Raising a lower bound a few operators at a time: 6 electrons in 6 orbitals of malonaldehyde enol with its C3–C4 bond stretched to 2.65 Å

Malonaldehyde enol (C₃H₄O₂, SMILES O=C/C=C\O, with its heavy atoms numbered from the left), with its C3–C4 bond stretched from 1.34 to 2.65 Å. It lies in the xy plane. Bond lengths in Å: O1–C2 1.21; C2–C3 1.45; C3–H7 1.08. We keep 6 electrons in 6 localized RHF/6-31G* orbitals, and freeze the other 32. Filled in the mean field: 1 = σ(C3–H7), 2 = πz(O1–C2), 3 = p(O1). Empty: 4 = p(C3), 5 = πz*(O1–C2–C3), 6 = σ*(C3–H7).

Let a_p and b_p remove an up and a down electron from orbital p, and E_pq = a_p†a_q + b_p†b_q. Then H = Σ h_pq E_pq + ½ Σ (pq|rs) (E_pq E_rs − δ_qr E_ps) is defined by these rounded integrals, with h_pq = h_qp and (pq|rs) = (qp|rs) = (rs|pq). Any others are set to zero. That can drop small repulsion integrals. With that and the rounding, this H is only a model of the active space. Energies are in millihartree.
h11 = −2289, h22 = −2729, h33 = −2772, h44 = −1644, h55 = −1962, h66 = −1366, h13 = 1, h14 = 105, h16 = −60, h25 = −305, h34 = 108, h36 = 42, h46 = −78
(11|11) = 696, (11|22) = 216, (11|33) = 216, (11|44) = 484, (11|55) = 295, (11|66) = 642, (22|22) = 635, (22|33) = 604, (22|44) = 228, (22|55) = 470, (22|66) = 213, (33|33) = 709, (33|44) = 227, (33|55) = 429, (33|66) = 215, (44|44) = 594, (44|55) = 322, (44|66) = 460, (55|55) = 512, (55|66) = 286, (66|66) = 649
(14|14) = 48, (15|15) = 12, (16|16) = 154, (23|23) = 29, (25|25) = 117, (34|34) = 14, (35|35) = 9, (36|36) = 3, (45|45) = 7, (46|46) = 30, (56|56) = 7
(11|13) = −3, (11|14) = −27, (11|16) = 23, (11|25) = −30, (11|34) = 27, (11|36) = 18, (11|46) = −6, (22|13) = 3, (22|14) = −19, (22|16) = 11, (22|25) = 114, (22|34) = −49, (22|36) = −22, (22|46) = −10, (33|13) = 3, (33|14) = −20, (33|16) = 8, (33|25) = 131, (33|34) = −62, (33|36) = −28, (33|46) = −8, (44|13) = 7, (44|14) = 13, (44|16) = 116, (44|25) = −38, (44|34) = 42, (44|36) = 6, (44|46) = −8, (55|13) = 4, (55|14) = −16, (55|16) = 43, (55|25) = −25, (55|34) = −16, (55|36) = −10, (55|46) = −16, (66|13) = −4, (66|14) = −20, (66|16) = −19, (66|25) = −28, (66|34) = 25, (66|36) = 18, (66|46) = −7
(12|15) = −3, (12|56) = −2, (13|14) = 4, (13|16) = 9, (13|46) = 2, (14|16) = 12, (14|34) = 7, (14|46) = 31, (15|26) = −2, (15|35) = 2, (15|45) = 3, (15|56) = 8, (16|25) = −12, (16|34) = 10, (16|36) = −4, (16|46) = −2, (23|24) = −3, (23|35) = 13, (23|45) = −2, (23|56) = −2, (24|35) = −2, (25|34) = −22, (25|36) = −9, (25|46) = 5, (34|36) = 4, (34|46) = 2, (36|46) = 3, (45|56) = 2

E₀ is the lowest energy of this finite-basis H for 6 electrons with total spin 0. ⟨H⟩ is linear in the moments γ_pq = ⟨E_pq⟩ and Γ(pq|rs) = ⟨E_pq E_rs⟩ − δ_qr γ_ps, the spin-free one- and two-electron reduced density matrices (RDMs). As H is real, we can take the state to be real, with γ_pq = γ_qp and Γ(pq|rs) = Γ(rs|pq) = Γ(qp|sr). Minimizing ⟨H⟩ over all values of the moments that meet a chosen set of necessary conditions is a semidefinite program, and gives a lower bound (the variational 2-RDM method, or bootstrap).

Our operators are the excitations E_pq, the triplet excitations M_pq = √6 b_p†a_q, the singlet pairs S_pq = b_q a_p + b_p a_q, the triplet pairs T_pq = √6 a_q a_p, the hole pairs S† and T†, and c_p = √2 a_p and c†. The square roots only clear fractions. Averaging a state over all directions of its spin leaves γ and Γ unchanged, so we always do so, for trial states too. Then γ and Γ determine the averages of our operators' products. Normal ordering gives
⟨E_pq†E_rs⟩ = δ_pr γ_qs + Γ(qp|rs)
⟨M_pq†M_rs⟩ = 3δ_pr γ_qs − Γ(qp|rs) − 2Γ(qs|rp)

The N-representability conditions that we impose are:
- Sum rules, two for the number of electrons and one for the total spin: Σ γ_pp = 6, Σ_r Γ(pq|rr) = 5γ_pq and Σ_r Γ(pr|rq) = −γ_pq.
- Box bounds: 0 ≤ γ_pp ≤ 2, 0 ≤ Γ(pp|qq) ≤ 4, and any other γ is within ±1 and Γ within ±2.
- ⟨A†A⟩ ≥ 0 for each single operator A above.
- The square O†O has ⟨O†O⟩ ≥ 0 for every real combination O of the operators in a chosen basis, so that their moment matrix ⟨A†B⟩ is positive semidefinite. It has a block for each type of operator, and the constant 1 counts as type E. Complete blocks give the P (S, T), Q (S†, T†) and G (E, M) conditions.

This H is small enough to diagonalize, so we do that first. To make a trial state, we take the main kets of the exact lowest state, and optimize and round their amplitudes. This trial state, which we don't normalize, gives an upper bound. In its kets, pq creates the singlet pair a_p†b_q† + a_q†b_p†, and pp creates a_p†b_p†.
ψ = 500|11 22 33⟩ − 59|11 33 55⟩ − 44|22 33 66⟩ − 20|22 33 44⟩ − 16|11 25 33⟩ + 10|11 25 34⟩ − 10|22 33 46⟩ + 7|11 22 34⟩ − 5|11 22 44⟩ + 5|13 22 44⟩ + 5|33 55 66⟩ + 4|11 25 36⟩ + 4|11 34 55⟩ + 4|14 22 33⟩ − 4|16 22 34⟩ + 3|11 22 36⟩ − 3|11 22 55⟩ + 3|16 25 33⟩ − 3|22 33 55⟩ + 2|16 33 55⟩ + 2|25 33 66⟩ + 2|33 44 55⟩ − |11 22 46⟩ − |11 25 44⟩ + |11 36 55⟩ − |16 25 34⟩ − |25 34 66⟩ + |33 46 55⟩
Its energy is U ≈ −9486.772, and its correlation energy, counted from its first ket, is 33. The orbitals hold 1.98, 1.97, 2.00, 0.01, 0.03 and 0.02 electrons, each rounded separately. By the gap we mean U minus the lower bound, and by a gain or loss a rise or fall of the lower bound. We also solve with complete blocks beforehand, and use that bound and E₀ to judge our progress and decide when to stop.

We start from 72 operators, and add 10 by a quick search that, after each solve, takes the candidate with the highest estimated gain per operator. That gives this basis:
Complete blocks: S, S†, T, T†
Block E: E11, E16, E25, E33, E43, E44, E52, E55, E61, E66
The bound is then −9495.80.

At each step we look for single operators or small groups that would rule out the current minimizer, and shortlist them, mainly by cheap estimates that use ψ. We try each candidate by solving again, and keep the one that raises the bound most per operator. Those that we show or work through are picked afterwards: the winner, and a sample that favours large gains and violations. Choices are made before rounding, and ties or very near ties are broken arbitrarily. Gains, losses and computed bounds follow from the rounded gaps, so a very small gain or loss shows as zero. Moments, matrix entries, weights and other diagnostics are each rounded from unrounded values, so they can disagree in the last digits, or show as zero when small. Numbers are computed in floating point unless they are called proved. Proved bounds are rounded outwards, and the windows between them come from the printed numbers, as do percentages. By the minimizer we mean the optimal moments, taken near their analytic centre if they aren't unique.

The dual solution is a certificate: it writes ⟨H⟩ as the bound plus nonnegative terms, such as weighted squares. A term's slack is its value in ψ, so the slacks add up to the gap and show where the bound, or ψ, falls short. In a tight certificate, an operator's square can therefore have a large weight only if the operator nearly annihilates ψ. A certificate's split into squares isn't unique, so squares that we quote in different places can come from different splits. If a square averages to −v at the minimizer, forcing it up to zero should raise the bound by about kv²/2, where k is its stiffness. A new operator often gains more than that, since it allows other squares too. One extra solve gives the stiffness of every square: 1/k = gᵀ(∇²Φ)⁻¹g, where g is the gradient of that average with respect to the independent moments, and Φ = −μ Σ log det is the interior-point solver's barrier, summed over the blocks and scalar inequalities, at the central path's point with μ = gap/200.

Step 1. The gap is 9.03. We try 18 candidates, and show 6.
Terms with most slack, taking at most one from each block: the square of E16 − 0.41 E66 − 0.35 E11 + 0.34 E33 + … with weight 127 has 1.0; the square of T16† + 0.87 T14† + 0.43 T13† − 0.13 T34† + … with weight 37 has 0.8.
add | lowest eigenvector of the enlarged matrix | eigenvalue −v | eigenvector's square in ψ | k | kv²/2 | gain
1 | 0.5 E11 + 0.4 E66 + 0.4 E44 − 0.6 + … | −0.0037 | 0.0018 | 100000 | 0.68 | 1.31
E34 | 0.7 E34 − 0.6 E25 − 0.2 E33 + 0.2 E66 + … | −0.054 | 0.014 | 1300 | 1.9 | 2.98
E36 | 0.7 E25 − 0.7 E36 + 0.1 E52 + 0.1 E11 + … | −0.019 | 0.0069 | 580 | 0.10 | 0.19
E63 | 0.9 E25 + 0.2 E16 + 0.2 E11 − 0.06 E63 + … | −0.0069 | 0.0075 | 14000 | 0.33 | 0.61
E64 | 0.9 E25 + 0.4 E64 − 0.1 E44 + 0.1 E52 + … | −0.0042 | 0.0044 | 1900 | 0.02 | 0.09
M34, M44 | 0.8 M34 − 0.6 M44 | −0.018 | 0.0022 | 500 | 0.08 | 0.07
We keep E34, which moves an electron from p(C3) to p(O1). Since E34 puts an electron into the nearly full p(O1), it nearly annihilates ψ, and its square averages to only 0.0051 there. The new certificate has E34 in the square of E25 + 0.75 E33 − 0.7 E11 − 0.32 E34 + …, with weight 105, and its cross terms with E34 supply 47 of the coefficient 54 of Γ(11|34) in ⟨H⟩.

Step 2. The gap is 6.05. We try 17 candidates, and show 8.
(a) The minimizer has Γ(25|36) = 0.104 (0.03 in ψ; coefficient −18 in ⟨H⟩, counting every term with this moment), Γ(25|63) = 0.008 (−0.005 in ψ; coefficient −18 in ⟨H⟩), γ22 = 1.96, γ55 = 0.037, γ66 = 0.021, Γ(25|25) = −0.243, Γ(25|52) = 0.005 and Γ(36|63) = −0.013. For O = E36 − 0.8 E25 − 0.2 E52,
⟨O†O⟩ = [γ66 + Γ(36|63)] + 0.64[γ55 + Γ(25|52)] + 0.04[γ22 + Γ(25|52)] − 1.6Γ(25|63) − 0.4Γ(25|36) + 0.32Γ(25|25) = 0.0080 + 0.0269 + 0.0786 − 0.0128 − 0.0416 − 0.0778 = −0.0187, against 0.024 in ψ.
Adding E36 would give the enlarged matrix the lowest eigenvalue −0.024, whose eigenvector's square has stiffness 1100, which suggests a gain of 0.32. It gains 0.71.
(b) The minimizer has Γ(11|55) = 0.042 (0.063 in ψ), Γ(55|55) = 0.035 (0.028 in ψ), γ11 = 1.973, Γ(11|11) = 1.973 and Γ(15|51) = −0.030. For O = M11 − 0.9 M55,
⟨O†O⟩ = [3γ11 − 3Γ(11|11)] + 0.81[3γ55 − 3Γ(55|55)] + 1.8[Γ(11|55) + 2Γ(15|51)] = 0.000 + 0.005 − 0.032 = −0.027, against 0.012 in ψ.
Adding M11 and M55 would give eigenvalue −0.017 and stiffness 720, so we expect 0.10. They gain 0.09.
(c) The minimizer has Γ(14|52) = −0.020 (−0.002 in ψ; coefficient 0 in ⟨H⟩). For A = E14, B = E25 and C = E52,
⟨A†A⟩ = γ44 + Γ(14|41) = 0.013
⟨A†B⟩ = Γ(14|52) = −0.020, ⟨B†B⟩ = γ55 + Γ(25|52) = 0.042
⟨A†C⟩ = Γ(14|25) = −0.01, ⟨B†C⟩ = Γ(25|25) = −0.24, ⟨C†C⟩ = γ22 + Γ(25|52) = 1.97
So O = A + B + 0.1C has ⟨O†O⟩ = −0.015, against 0.010 in ψ.
Adding E14 would give eigenvalue −0.013 and stiffness 230, so we expect 0.02. It gains 0.12.
Gains from other candidates: the constant → 0.66; E13 → 0.13; E22 → 0.66; E63 → 0.51; M16, M52 and M61 → 0.19.
We keep E36, which moves an electron from σ*(C3–H7) to p(O1). Since E36 puts an electron into the nearly full p(O1), it nearly annihilates ψ, and its square averages to only 0.0008 there. The new certificate has E36 in the square of E25 + 0.88 E33 − 0.84 E66 − 0.83 E11 − 0.39 E36 + …, with weight 46, and its cross terms with E36 supply 30 of the coefficient 36 of Γ(11|36) in ⟨H⟩.

Step 3. The gap is 5.34. We try 16 candidates.
The off-diagonal moments that lower the minimizer's energy most, relative to ψ, are Γ(22|34) = 0.10 (0.05 in ψ; coefficient −98 in ⟨H⟩), Γ(25|33) = −0.123 (−0.109 in ψ; coefficient 262 in ⟨H⟩), Γ(33|34) = 0.051 (0.023 in ψ; coefficient −124 in ⟨H⟩) and Γ(16|16) = −0.191 (−0.174 in ψ; coefficient 154 in ⟨H⟩).
As a check, we then solve for each operator not yet in block E, with these gains: the constant → 0.74; E12 → 0.00; E13 → 0.13; E14 → 0.14; E15 → 0.00; E21 → 0.00; E22 → 0.74; E23 → 0.00; E24 → 0.00; E26 → 0.00; E31 → 0.01; E32 → 0.00; E35 → 0.00; E41 → 0.17; E42 → 0.00; E45 → 0.00; E46 → 0.05; E51 → 0.00; E53 → 0.00; E54 → 0.00; E56 → 0.00; E62 → 0.00; E63 → 0.28; E64 → 0.06; E65 → 0.00.
The best of these is also the best of our candidates. We keep the constant.

Step 4. The gap is 4.60. We try 14 candidates, and show 7.
Terms with most slack: the square of T16† + 0.65 T14† + 0.03 T36† + … with weight 43 has 0.6; the square of S44 + 0.48 S16 + 0.38 S55 + 0.35 S14 + … with weight 42 has 0.5; the square of E16 + 0.29 E44 + 0.24 E11 − 0.42 + … with weight 302 has 0.5.
The minimizer has Γ(15|26) = 0.14 (−0.01 in ψ; coefficient −4 in ⟨H⟩). For A = E26, B = E35 and C = E51,
⟨A†A⟩ = γ66 + Γ(26|62) = 0.000
⟨A†B⟩ = Γ(26|53) = 0.003, ⟨B†B⟩ = γ55 + Γ(35|53) = 0.00
⟨A†C⟩ = Γ(15|26) = 0.137, ⟨B†C⟩ = Γ(15|35) = −0.02, ⟨C†C⟩ = γ11 + Γ(15|51) = 1.94
So O = A − 0.3B − 0.1C has ⟨O†O⟩ = −0.011, against 0.022 in ψ.
Adding E26, E35 and E51 would give eigenvalue −0.011 and stiffness 1700, so we expect 0.10. They gain 0.08, though none of them helps alone.
Other candidates:
add | eigenvector | −v | in ψ | k | kv²/2 | gain
E41 | 0.7 E34 − 0.5 E36 + 0.4 E16 + 0.04 E41 + … | −0.0029 | 0.0022 | 6200 | 0.03 | 0.21
E63 | 0.9 E25 + 0.3 E16 − 0.1 E34 − 0.04 E63 + … | −0.0033 | 0.0024 | 31000 | 0.17 | 0.37
E64 | 0.8 E25 + 0.5 E64 + 0.2 E11 − 0.2 E33 + … | −0.0038 | 0.0042 | 1800 | 0.01 | 0.10
M11, M25, M55 | 0.8 M55 − 0.6 M11 + 0.2 M25 | −0.029 | 0.0036 | 1200 | 0.50 | 0.45
M11, M55 | 0.7 M11 − 0.7 M55 | −0.024 | 0.0072 | 1300 | 0.37 | 0.25
M22, M55 | 0.8 M55 + 0.6 M22 | −0.015 | 0.0005 | 3300 | 0.37 | 0.55
We keep E63, which moves an electron from p(O1) to σ*(C3–H7).

Step 5. The gap is 4.23. We try 14 candidates, and show 9.
Slack in each block or other part of the certificate, leaving out any that rounds to zero: single operators 0.17, E 0.93, S 1.31, S† 0.88, T 0.14, T† 0.80.
The minimizer has Γ(55|55) = 0.033 (0.028 in ψ) and Γ(25|52) = 0.0067 (0.0039 in ψ; coefficient 117 in ⟨H⟩). For A = M55 and B = M22,
⟨A†A⟩ = 3γ55 − 3Γ(55|55) = 0
⟨A†B⟩ = −Γ(22|55) − 2Γ(25|52) = −0.020, ⟨B†B⟩ = 3γ22 − 3Γ(22|22) = 0.011
So O = A + 0.8B has ⟨O†O⟩ = −0.025, against 0.0005 in ψ.
Adding M22 and M55 would give eigenvalue −0.015 and stiffness 3200, so we expect 0.36. They gain 0.52.
Other candidates:
add | eigenvector | −v | in ψ | k | kv²/2 | gain
E14 | 0.7 E14 + 0.5 E25 − 0.3 E16 − 0.2 E33 + … | −0.0068 | 0.0032 | 480 | 0.01 | 0.17
E26, E51 | E26 − 0.07 E51 | −0.010 | 0.012 | 1600 | 0.08 | 0.03
E41 | 0.7 E34 + 0.4 E16 − 0.4 E36 + 0.04 E41 + … | −0.0031 | 0.0023 | 6800 | 0.03 | 0.23
E64 | 0.8 E25 + 0.5 E64 + 0.3 E11 − 0.2 E33 + … | −0.0047 | 0.0045 | 1800 | 0.02 | 0.13
M11, M25, M55 | 0.8 M55 − 0.6 M11 + 0.2 M25 | −0.029 | 0.0036 | 1000 | 0.42 | 0.32
M11, M52, M55 | 0.8 M55 − 0.7 M11 + 0.024 M52 | −0.027 | 0.0046 | 1100 | 0.40 | 0.20
M11, M55 | 0.7 M11 − 0.7 M55 | −0.024 | 0.0072 | 1100 | 0.32 | 0.18
M25, M52, M55 | 0.7 M25 + 0.7 M55 − 0.06 M52 | −0.017 | 0.0008 | 2700 | 0.39 | 0.50
We keep M22 and M55. The sum M22 + M55 is √6 times the spin-lowering operator of πz(O1–C2) and πz*(O1–C2–C3) together, whose spins largely cancel: its square averages to 0 in ψ, against 0.012 for M22 alone. The new certificate has M22 in the square of M55 + 0.78 M22, with weight 50.

Step 6. The gap is 3.71. We try 26 candidates, and show 8.
(a) The minimizer has Γ(55|66) = 0.022 (0.001 in ψ). For A = M66 and B = M55,
⟨A†A⟩ = 3γ66 − 3Γ(66|66) = 0.004
⟨A†B⟩ = −Γ(55|66) − 2Γ(56|65) = −0.0142, ⟨B†B⟩ = 3γ55 − 3Γ(55|55) = 0.012
So O = A + 0.8B has ⟨O†O⟩ = −0.011, against 0.012 in ψ.
Adding M66 would give eigenvalue −0.0069 and stiffness 1000, so we expect 0.02. It gains 0.02.
(b) The minimizer has Γ(11|55) = 0.046 (0.063 in ψ), Γ(15|51) = −0.0347 (−0.0313 in ψ; coefficient 12 in ⟨H⟩), γ11 = 1.975, γ55 = 0.035, Γ(11|11) = 1.975 and Γ(55|55) = 0.031. For O = M11 − 0.8 M55,
⟨O†O⟩ = [3γ11 − 3Γ(11|11)] + 0.64[3γ55 − 3Γ(55|55)] + 1.6[Γ(11|55) + 2Γ(15|51)] = 0.000 + 0.008 − 0.037 = −0.029, against 0.010 in ψ.
Adding M11 would give eigenvalue −0.019 and stiffness 710, so we expect 0.13. It gains 0.12.
(c) The minimizer has γ46 = 0.010 (0.006 in ψ; coefficient −156 in ⟨H⟩). For A = E36, B = E34, C = E41 and D = E61,
⟨A†A⟩ = γ66 + Γ(36|63) = 0.00232
⟨A†B⟩ = γ46 + Γ(34|63) = 0.00327, ⟨B†B⟩ = γ44 + Γ(34|43) = 0.0103
⟨A†C⟩ = Γ(14|36) = 0.025, ⟨B†C⟩ = Γ(14|34) = −0.061, ⟨C†C⟩ = γ11 + Γ(14|41) = 1.97
⟨A†D⟩ = Γ(16|36) = 0.014, ⟨B†D⟩ = Γ(16|34) = −0.053, ⟨C†D⟩ = Γ(14|61) = 0.00, ⟨D†D⟩ = γ11 + Γ(16|61) = 1.98
So O = A − 0.6B − 0.03C − 0.02D has ⟨O†O⟩ = −0.00086, against 0.0011 in ψ.
Adding E41 would give eigenvalue −0.0032 and stiffness 7900, so we expect 0.04. It gains 0.25.
Gains from other candidates: E14 → 0.25; E46 → 0.18; E64 → 0.08; M16, M25 and M61 → 0.22; M46 → 0.02.
We keep E41, which moves an electron from σ(C3–H7) to p(C3).

Step 7. The gap is 3.46. We try 27 candidates, and show 7.
(a) The minimizer has Γ(14|52) = −0.016 (−0.002 in ψ; coefficient 0 in ⟨H⟩). For A = E14, B = E25 and C = E52,
⟨A†A⟩ = γ44 + Γ(14|41) = 0.005
⟨A†B⟩ = Γ(14|52) = −0.016, ⟨B†B⟩ = γ55 + Γ(25|52) = 0.040
⟨A†C⟩ = Γ(14|25) = −0.006, ⟨B†C⟩ = Γ(25|25) = −0.23, ⟨C†C⟩ = γ22 + Γ(25|52) = 1.97
So O = A + 0.8B + 0.1C has ⟨O†O⟩ = −0.013, against 0.0070 in ψ.
Adding E14 would give eigenvalue −0.015 and stiffness 510, so we expect 0.06. It gains 0.33.
(b) The minimizer has Γ(11|55) = 0.048 (0.063 in ψ), Γ(15|51) = −0.035 (−0.031 in ψ; coefficient 12 in ⟨H⟩), γ11 = 1.976, γ55 = 0.035, Γ(11|11) = 1.976 and Γ(55|55) = 0.031. For O = M11 − 0.8 M55,
⟨O†O⟩ = [3γ11 − 3Γ(11|11)] + 0.64[3γ55 − 3Γ(55|55)] + 1.6[Γ(11|55) + 2Γ(15|51)] = 0.000 + 0.008 − 0.035 = −0.027, against 0.010 in ψ.
Adding M11 would give eigenvalue −0.018 and stiffness 690, so we expect 0.11. It gains 0.10.
Gains from other candidates: E46 → 0.21; E64 → 0.14; M16, M52 and M61 → 0.39; M25 and M52 → 0.23; M66 → 0.02.
We keep E14, which moves an electron from p(C3) to σ(C3–H7). The new certificate has E14 in the square of E16 − 0.67 E14 + 0.22 E44 − 0.4 + …, with weight 82, and its cross terms with E14 supply −110 of the coefficient −156 of γ46 in ⟨H⟩.

Step 8. The gap is 3.13. We try 26 candidates, and show 6.
Slack by part: single operators 0.17, E 0.66, M 0.03, S 1.02, S† 0.76, T 0.13, T† 0.36.
Terms with most slack: the square of S56 + 0.39 S15 + 0.13 S24 + 0.08 S45 + … with weight 19 has 0.35; the square of S15† + 0.36 S23† − 0.25 S24† − 0.25 S26† + … with weight 12 has 0.28.
add | eigenvector | −v | in ψ | k | kv²/2 | gain
E15, E62 | E15 − 0.08 E62 | −0.011 | 0.014 | 1200 | 0.07 | 0.03
E64 | 0.6 E64 + 0.6 E25 + 0.3 E11 − 0.2 E33 + … | −0.0073 | 0.0041 | 1900 | 0.05 | 0.19
M11 | 0.8 M11 − 0.5 M55 + 0.2 M22 | −0.017 | 0.0077 | 890 | 0.13 | 0.12
M16, M25, M52, M61 | 0.7 M16 − 0.7 M25 + 0.1 M52 − 0.1 M61 + … | −0.071 | 0.020 | 120 | 0.30 | 0.77
M16, M25, M61 | 0.7 M16 − 0.5 M55 − 0.4 M25 + 0.2 M22 + … | −0.021 | 0.0084 | 580 | 0.13 | 0.24
M16, M52, M61 | M16 − 0.1 M55 − 0.09 M61 + 0.05 M52 + … | −0.018 | 0.020 | 2000 | 0.32 | 0.42
We keep M16, M25, M52 and M61. To see why M16 and M61 go together, note that M16|22 33 66⟩ = −M61|11 22 33⟩. These kets have amplitudes −44 and 500 in ψ, so they cancel in M16 − 0.088 M61. Its square averages to 0.0024 in ψ, against 0.048 for M16 alone. The new certificate has M61 in the square of M55 − 0.72 M16 + 0.59 M25 + 0.07 M61 + …, with weight 22, and its cross terms with M61 supply all of the coefficient −4 of Γ(15|26) in ⟨H⟩.

Step 9. The gap is 2.357. We try 23 candidates, and show 6.
add | eigenvector | −v | in ψ | k | kv²/2 | gain
E46 | 0.5 E11 + 0.5 E46 − 0.5 E33 + 0.4 E66 + … | −0.0019 | 0.0041 | 18000 | 0.032 | 0.147
E64 | 0.7 E64 + 0.5 E25 + 0.3 E34 + 0.3 E11 + … | −0.0050 | 0.0039 | 2300 | 0.029 | 0.163
M11 | 0.8 M11 + 0.5 M25 − 0.3 M55 + 0.2 M16 + … | −0.019 | 0.0045 | 520 | 0.094 | 0.128
M14 | 0.9 M16 − 0.4 M14 − 0.1 M55 − 0.07 M61 + … | −0.0053 | 0.0013 | 8300 | 0.12 | 0.131
M33 | 0.8 M16 − 0.5 M55 − 0.2 M22 − 0.2 M33 + … | −0.00065 | 0.0038 | 23000 | 0.005 | 0.013
M64 | 0.7 M25 + 0.6 M16 − 0.1 M64 + 0.1 M55 + … | −0.00041 | 0.0034 | 8500 | 0.001 | 0.004
We keep E64, which moves an electron from p(C3) to σ*(C3–H7).

Step 10. The gap is 2.194. We try 22 candidates, and show 8.
Slack by part: single operators 0.16, E 0.76, M 0.19, S 0.39, S† 0.43, T 0.07, T† 0.19.
(a) The minimizer has Γ(11|55) = 0.053 (0.063 in ψ) and Γ(15|51) = −0.0342 (−0.0313 in ψ; coefficient 12 in ⟨H⟩). For A = M11 and B = M55,
⟨A†A⟩ = 3γ11 − 3Γ(11|11) = 0
⟨A†B⟩ = −Γ(11|55) − 2Γ(15|51) = 0.015, ⟨B†B⟩ = 3γ55 − 3Γ(55|55) = 0.014
So O = A − 0.6B has ⟨O†O⟩ = −0.013, against 0.0066 in ψ.
Adding M11 would give eigenvalue −0.019 and stiffness 490, so we expect 0.088. It gains 0.121.
(b) The minimizer has Γ(33|46) = 0.016 (0.011 in ψ; coefficient −16 in ⟨H⟩) and Γ(13|46) = −0.007 (−0.003 in ψ; coefficient 4 in ⟨H⟩). For A = E64, B = E11, C = E13 and D = E33,
⟨A†A⟩ = γ44 + Γ(46|64) = 0.00955
⟨A†B⟩ = Γ(11|46) = 0.00117, ⟨B†B⟩ = γ11 + Γ(11|11) = 3.9561
⟨A†C⟩ = Γ(13|46) = −0.00682, ⟨B†C⟩ = γ13 + Γ(11|13) = −0.0050, ⟨C†C⟩ = γ33 + Γ(13|31) = 0.0168
⟨A†D⟩ = Γ(33|46) = 0.01612, ⟨B†D⟩ = Γ(11|33) = 3.9517, ⟨C†D⟩ = Γ(13|33) = −0.0021, ⟨D†D⟩ = γ33 + Γ(33|33) = 3.9808
So O = A + 0.5B + 0.5C − 0.5D has ⟨O†O⟩ = −0.0011, against 0.011 in ψ.
Adding E13 would give eigenvalue −0.0026 and stiffness 14000, so we expect 0.047. It gains 0.104.
Gains from other candidates: E12, E15 and E65 → 0.016; E46 → 0.079; M36 → 0.090; M41 → 0.035; M44 → 0.015; M66 → 0.030.
We keep M11, which flips the spin in σ(C3–H7).

Step 11. The gap is 2.073. We try 21 candidates, and show 8.
Terms with most slack: the square of E11 + 0.86 E66 + 0.79 E44 − 2.36 + … with weight 172 has 0.32; the square of S14 + 0.96 S44 + 0.69 S16 + 0.64 S46 + … with weight 27 has 0.23; the square of M11 − 0.44 M55 − 0.42 M25 + 0.4 M16 + … with weight 58 has 0.17.
(a) The minimizer has γ46 = 0.0077 (0.0060 in ψ; coefficient −156 in ⟨H⟩). For A = M16, B = M14 and C = M61,
⟨A†A⟩ = 3γ66 − 2Γ(11|66) − Γ(16|61) = 0.0512
⟨A†B⟩ = 3γ46 − 2Γ(11|46) − Γ(14|61) = 0.0220, ⟨B†B⟩ = 3γ44 − 2Γ(11|44) − Γ(14|41) = 0.022
⟨A†C⟩ = −3Γ(16|16) = 0.528, ⟨B†C⟩ = −3Γ(14|16) = 0.109, ⟨C†C⟩ = 3γ11 − 2Γ(11|66) − Γ(16|61) = 5.93
So O = A − 0.6B − 0.08C has ⟨O†O⟩ = −0.0033, against 0.00061 in ψ.
Adding M14 would give eigenvalue −0.0036 and stiffness 6400, so we expect 0.041. It gains 0.052.
(b) The minimizer has Γ(33|46) = 0.016 (0.011 in ψ; coefficient −16 in ⟨H⟩) and Γ(13|46) = −0.007 (−0.003 in ψ; coefficient 4 in ⟨H⟩). For A = E64, B = E11, C = E13 and D = E33,
⟨A†A⟩ = γ44 + Γ(46|64) = 0.00903
⟨A†B⟩ = Γ(11|46) = 0.00126, ⟨B†B⟩ = γ11 + Γ(11|11) = 3.9567
⟨A†C⟩ = Γ(13|46) = −0.00653, ⟨B†C⟩ = γ13 + Γ(11|13) = −0.0047, ⟨C†C⟩ = γ33 + Γ(13|31) = 0.0167
⟨A†D⟩ = Γ(33|46) = 0.01560, ⟨B†D⟩ = Γ(11|33) = 3.9521, ⟨C†D⟩ = Γ(13|33) = −0.0019, ⟨D†D⟩ = γ33 + Γ(33|33) = 3.9807
So O = A + 0.5B + 0.5C − 0.5D has ⟨O†O⟩ = −0.00077, against 0.011 in ψ.
Adding E13 would give eigenvalue −0.0025 and stiffness 15000, so we expect 0.047. It gains 0.104.
Gains from other candidates: E31 and E46 → 0.163; M31 → 0.140; M34 → 0.031; M34, M36 and M41 → 0.194; M36 → 0.082; M44 → 0.043.
We keep M31, which moves an electron from σ(C3–H7) to p(O1) and flips its spin.

Step 12. The gap is 1.933. We try 21 candidates.
As a check, we then solve for each operator not yet in block M, with these gains: M12 → 0.000; M13 → 0.045; M14 → 0.056; M15 → 0.000; M21 → 0.000; M23 → 0.000; M24 → 0.000; M26 → 0.000; M32 → 0.000; M33 → 0.013; M34 → 0.023; M35 → 0.000; M36 → 0.060; M41 → 0.005; M42 → 0.000; M43 → 0.014; M44 → 0.060; M45 → 0.000; M46 → 0.039; M51 → 0.000; M53 → 0.000; M54 → 0.000; M56 → 0.000; M62 → 0.000; M63 → 0.002; M64 → 0.005; M65 → 0.000; M66 → 0.097.
The best of these is also the best of our candidates. We keep M66, which flips the spin in σ*(C3–H7).

Step 13. The gap is 1.836. We try 20 candidates, and show 10.
(a) The minimizer has Γ(35|56) = 0.0038 (0.0010 in ψ; coefficient 0 in ⟨H⟩) and Γ(13|66) = −0.0022 (−0.0005 in ψ; coefficient −8 in ⟨H⟩). For A = M16, B = M36, C = M55 and D = M61,
⟨A†A⟩ = 3γ66 − 2Γ(11|66) − Γ(16|61) = 0.0526
⟨A†B⟩ = −2Γ(13|66) − Γ(16|63) = 0.0043, ⟨B†B⟩ = 3γ66 − 2Γ(33|66) − Γ(36|63) = 0.0053
⟨A†C⟩ = −2Γ(15|56) − Γ(16|55) = 0.0066, ⟨B†C⟩ = −2Γ(35|56) − Γ(36|55) = −0.0048, ⟨C†C⟩ = 3γ55 − 3Γ(55|55) = 0.014
⟨A†D⟩ = −3Γ(16|16) = 0.527, ⟨B†D⟩ = −3Γ(16|36) = −0.026, ⟨C†D⟩ = −2Γ(15|56) − Γ(16|55) = 0.007, ⟨D†D⟩ = 3γ11 − 2Γ(11|66) − Γ(16|61) = 5.93
So O = A − B − 0.6C − 0.1D has ⟨O†O⟩ = −0.010, against 0.0062 in ψ.
Adding M36 would give eigenvalue −0.0070 and stiffness 630, so we expect 0.015. It gains 0.041.
(b) The minimizer has γ46 = 0.0076 (0.0060 in ψ; coefficient −156 in ⟨H⟩) and Γ(14|61) = −0.0016 (−0.0007 in ψ; coefficient 24 in ⟨H⟩). For A = M66, B = M11 and C = M64,
⟨A†A⟩ = 3γ66 − 3Γ(66|66) = 0.0068
⟨A†B⟩ = −Γ(11|66) − 2Γ(16|61) = −0.0010, ⟨B†B⟩ = 3γ11 − 3Γ(11|11) = 0.0007
⟨A†C⟩ = 3γ46 − 3Γ(46|66) = 0.0128, ⟨B†C⟩ = −Γ(11|46) − 2Γ(14|61) = 0.0020, ⟨C†C⟩ = 3γ44 − 2Γ(44|66) − Γ(46|64) = 0.021
So O = A + 0.9B − 0.6C has ⟨O†O⟩ = −0.0044, against 0.0019 in ψ.
Adding M64 would give eigenvalue −0.0030 and stiffness 13000, so we expect 0.059. It gains 0.141.
Gains from other candidates: E24, E26 and E35 → 0.026; E24, E26 and E54 → 0.029; E31 → 0.008; E46 → 0.115; M24 and M35 → 0.000; M34 → 0.024; M43 → 0.014; M46 → 0.015.
We keep M64, which moves an electron from p(C3) to σ*(C3–H7) and flips its spin. The new certificate has M64 in the square of M11 + 0.67 M66 + 0.36 M55 − 0.34 M64 + …, with weight 57, and its cross terms with M64 supply −78 of the coefficient −156 of γ46 in ⟨H⟩.

With 17 operators added, the bound is −9488.467 and the gap is 1.695. We stop here, because little is left to gain in this way.

To judge what completing one block would gain, we can add up kv²/2 over the negative eigenvectors that it would have at the last minimizer:
block | lowest eigenvalue | Σ kv²/2 | gain
E | −0.0081 | 0.12 | 0.216
M | −0.012 | 0.076 | 0.303
Completing every block, which gives all of P, Q and G, would leave a gap of 1.294. Adding the T1 and T2 conditions as well, ⟨O†O + OO†⟩ ≥ 0 for every cubic O, would leave 0.207.

The sum-of-squares certificate for the conditions that we chose, rounded to rational numbers and verified in exact arithmetic, proves E₀ ≥ −9488.467. These are some of its main squares:
weight | operator | slack
359 | E16 + 0.3 E11 + 0.22 E66 − 0.57 + … | 0.17
308 | E11 + 0.97 E66 + 0.92 E44 − 2.75 + … | 0.20
173 | S11† − 0.16 S16† − 0.09 S13† + 0.09 S66† + … | 0.10
123 | E25 − 0.17 E44 + 0.14 E64 − 0.12 + … | 0.11
75 | S66 − 0.68 S16 − 0.28 S46 − 0.13 S14 + … | 0.07
67 | M25 + 0.85 M55 + 0.37 M22 − 0.1 M52 + … | 0.12
The sum E11 + E66 counts the electrons in σ(C3–H7) and σ*(C3–H7) together, and that number fluctuates much less than its parts: its variance is 0.0078 in ψ, against 0.041 for E11 alone.

With the trial state, we have proved −9488.467 ≤ E₀ ≤ −9486.772, a window of 1.695, or 5.1% of ψ's correlation energy. Our earlier diagonalization gave E₀ ≈ −9486.970, so the lower bound is off by 1.497 and the upper by 0.198.